An infinite checkered ladder of TlAs, with a cell of 10.2 bohr and model ions

The chain runs along x with period a = 10.2 bohr, and each cell holds Tl at (0, 2.55, 0), (1/2, −2.55, 0) and As at (0, −2.55, 0), (1/2, 2.55, 0), given as (x/a, y, z) with y and z in bohr. The atoms are clamped model ions, with Z = 3, r_c = 1.15 for Tl, and Z = 5, r_c = 0.9 for As. They repel as point charges, and attract an electron by −Z[erf(2r/r_c + 2) + erf(2r/r_c − 2)]/2r. Electrons, N = 16 per cell, move in all of three-dimensional space with kinetic energy p²/2 and repulsion 1/r (atomic units). Bound the ground-state energy per cell, e, in the limit of long periodic supercells. Then do the same for a second geometry (alternating linear chain), with N = 8. That chain runs along x with period a = 9.7 bohr, and each cell holds Tl at (0, 0, 0) and As at (1/2, 0, 0), given as (x/a, y, z) with y and z in bohr.

Bounds are rounded outwards (lower ones down, upper ones up). Gaps, percentages and bounds on energy differences come from the printed numbers.

From below. Replace the repulsion by erf(r/s)/r with s = 1.9, which is smaller and has a positive Fourier transform. Its energy then lies above its tangent at any reference charge (Onsager). Neutralize each ion by Gaussian clouds ∝ exp(−r²/w²), with the charges Tl 3 (w = 2.6); As 5 (w = 1.8). The electrons become independent, and a cloud of charge q adds q erf(r/√(w² + s²))/r to its ion's potential, which makes it short-ranged:

r | 0.6 | 1 | 2 | 4 | 5
Tl | 0.60 | −0.050 | −0.54 | −0.059 | −0.017
As | 0.68 | −1.1 | −0.70 | −0.038 | −0.0069

The constants per cell are −N/(s√π) = −4.751 for the electrons' self-energy, −11.334 for the clouds', and 0.937 from the leftover repulsions Σqq′ erfc(d/√(w² + w′² + s²))/d between sites at distance d. They come from these pairs, at unrounded d:

pair | d | number per cell | energy
Tl–As | 5.100 | 6 | 0.893
Tl–Tl | 7.212 | 2 | 0.034
As–As | 7.212 | 2 | 0.009
others | – | – | 0.001

Neumann walls can only lower the levels, so cut space at a centred tube of cross-section 18 × 12. Outside it the potential exceeds −0.011, so nothing there lies below the Fermi level, −0.131. Each screened ion's potential is negative from the walls on, so adding its mirror images lowers the potential inside and makes it periodic. Those bands are certified with 4400 cosine and plane waves, where a Schur complement for the others costs 0.011, and on 14 k-points, where concavity in k costs 0.0039. With both allowances they sum to at least −4.646, and the occupied ones, with all but the farthest waves' part of that complement, are:

band | parity | near k = 0 | sampled range | electrons | energy
1 | even in z | −0.564 | −0.564 to −0.551 | 2 | −1.117
2 | even in z | −0.537 | −0.547 to −0.537 | 2 | −1.082
3 | even in z | −0.260 | −0.299 to −0.260 | 2 | −0.570
4 | even in z | −0.233 | −0.294 to −0.233 | 2 | −0.531
5 | even in z | −0.227 | −0.227 to −0.170 | 2 | −0.386
6 | even in z | −0.203 | −0.203 to −0.164 | 2 | −0.363
7 | odd in z | −0.169 | −0.169 to −0.148 | 2 | −0.321
8 | odd in z | −0.131 | −0.143 to −0.131 | 1.71 | −0.232
9 | even in z | −0.133 | −0.133 to −0.042 | 0.29 | −0.038
The energies total −4.640. Concavity, the farthest waves and rounding take off another 0.006.

From above. Take Bloch orbitals that vanish on the walls (3840 waves, periodic parts frozen around each of 5 k-points). Confining the electric field to the tube can only raise its energy (Thomson), which bounds the electrostatics by an Ewald sum over mirror images, whose cores only repel. The freezing damps exchange at separation r by no more than a factor 1 − (r/28)², and what lies beyond is negative and dropped.

trial state | kinetic | ions and Hartree ≤ | exchange ≤ | e ≤ | time
unpolarized | 5.330 | −17.473 | −3.755 | −15.89 | 5 s

The lower bound depends on the clouds as follows, each with its own s. The sums list the three constants in the order above, and gaps are relative to the trial state's exchange energy.

clouds | s | constants + bands | e ≥ | gap to −15.89, over 3.755 | time
points (w = 0) | 2.6 | −3.472 − 14.756 + 0.099 − 3.538 | −21.67 | 154% | 11 s
Tl 3 (w = 2.6); As 5 (w = 1.8) | 1.9 | −4.751 − 11.334 + 0.937 − 4.646 | −19.80 | 104% | 12 s

At fixed clouds, s trades two losses, measured here in the best trial state: the dropped repulsion erfc(r/s)/r, mirror images included, and the energy of the density's fluctuations about its mean.

s | dropped repulsion | fluctuations | constants + bands | e ≥
0.85 | 0.342 | 7.16 | −10.620 − 13.202 + 0.506 − 1.000 | −24.32
1.3 | 0.808 | 3.78 | −6.944 − 12.473 + 0.641 − 1.961 | −20.74
1.9 | 1.72 | 1.99 | −4.751 − 11.334 + 0.937 − 4.646 | −19.80
2.4 | 2.67 | 1.30 | −3.761 − 10.376 + 1.299 − 7.568 | −20.41
2.8 | 3.52 | 0.966 | −3.224 − 9.652 + 1.669 − 10.067 | −21.28

The walls can also be moved in. The spreads are the electrons' uncertified rms y and z.

tube | potential outside ≥ | e ≥ (Neumann) | spread | e ≤ (Dirichlet) | spread
13 × 7 | −0.39 | −21.97 | some at the floor | −15.25 | 2.86, 1.23
16 × 10 | −0.048 | −19.83 | 2.80, 1.48 | −15.84 | 2.92, 1.45
18 × 12 | −0.011 | −19.80 | 2.78, 1.46 | −15.89 | 2.94, 1.50

So −19.80 ≤ e ≤ −15.89, a gap of 0.244 per electron. Per cell it is 104% of the trial exchange energy and 25% of the upper bound's size. Narrowing the tube to 13 × 7 costs 2.17 below and 0.64 above, and there the proved floor outside, which is not sharp, limits the Fermi level. At s = 1.9 the two losses make up 44.0% and 50.9% of the gap, and the band sum's allowances 0.4%, which leaves 4.7% for the rest.

The second chain. With s = 1.9 and the clouds Tl 1.6 (w = 2.4) + 1.4 (w = 3.1); As 5 (w = 1.7), the pair terms include 0.418 from 2 Tl–As at 4.850 and 0.002 from 1 Tl–Tl at 9.700. In a tube of 12 × 12, the floor outside is −0.0068 and the bands fill to −0.119:

band | parity | near k = 0 | sampled range | electrons | energy
1 | even in y, even in z | −0.516 | −0.516 to −0.511 | 2 | −1.027
2 | even in y, even in z | −0.225 | −0.292 to −0.225 | 2 | −0.527
3 | even in y, even in z | −0.163 | −0.163 to 0.0002 | 0.8 | −0.116
4 | odd in y, even in z | −0.132 | −0.132 to −0.116 | 1.6 | −0.202
5 | even in y, odd in z | −0.132 | −0.132 to −0.116 | 1.6 | −0.202
The energies total −2.074. Concavity, the farthest waves and rounding take off another 0.003.

trial state | kinetic | ions and Hartree ≤ | exchange ≤ | e ≤ | time
unpolarized | 2.647 | −8.710 | −1.821 | −7.88 | 5 s

clouds | s | constants + bands | e ≥ | gap to −7.88, over 1.821 | time
points (w = 0) | 2.6 | −1.736 − 7.378 + 0.052 − 1.719 | −10.79 | 160% | 5 s
Tl 3 (w = 2.7); As 5 (w = 1.7) | 1.9 | −2.376 − 5.793 + 0.402 − 2.051 | −9.82 | 107% | 4 s
Tl 1.6 (w = 2.4) + 1.4 (w = 3.1); As 5 (w = 1.7) | 1.9 | −2.376 − 5.786 + 0.420 − 2.077 | −9.82 | 107% | 4 s

s | dropped repulsion | fluctuations | constants + bands | e ≥
0.85 | 0.164 | 3.63 | −5.310 − 6.822 + 0.254 − 0.444 | −12.33
1.3 | 0.386 | 1.93 | −3.472 − 6.412 + 0.308 − 0.873 | −10.45
1.9 | 0.806 | 1.03 | −2.376 − 5.786 + 0.420 − 2.077 | −9.82
2.4 | 1.23 | 0.682 | −1.881 − 5.271 + 0.550 − 3.448 | −10.05
2.8 | 1.60 | 0.514 | −1.612 − 4.887 + 0.676 − 4.621 | −10.45

tube | potential outside ≥ | e ≥ (Neumann) | spread | e ≤ (Dirichlet) | spread
7 × 7 | −0.20 | −10.22 | some at the floor | −7.36 | 1.26, 1.26
10 × 10 | −0.027 | −9.86 | 1.55, 1.55 | −7.83 | 1.46, 1.46
12 × 12 | −0.0068 | −9.82 | 1.52, 1.52 | −7.88 | 1.52, 1.52

So −9.82 ≤ e ≤ −7.88, a gap of 0.243 per electron. Per formula unit (2 in the first cell and 1 in the second), the second energy minus the first lies between −1.88 and 2.02, though the upper bounds alone differ by 0.07.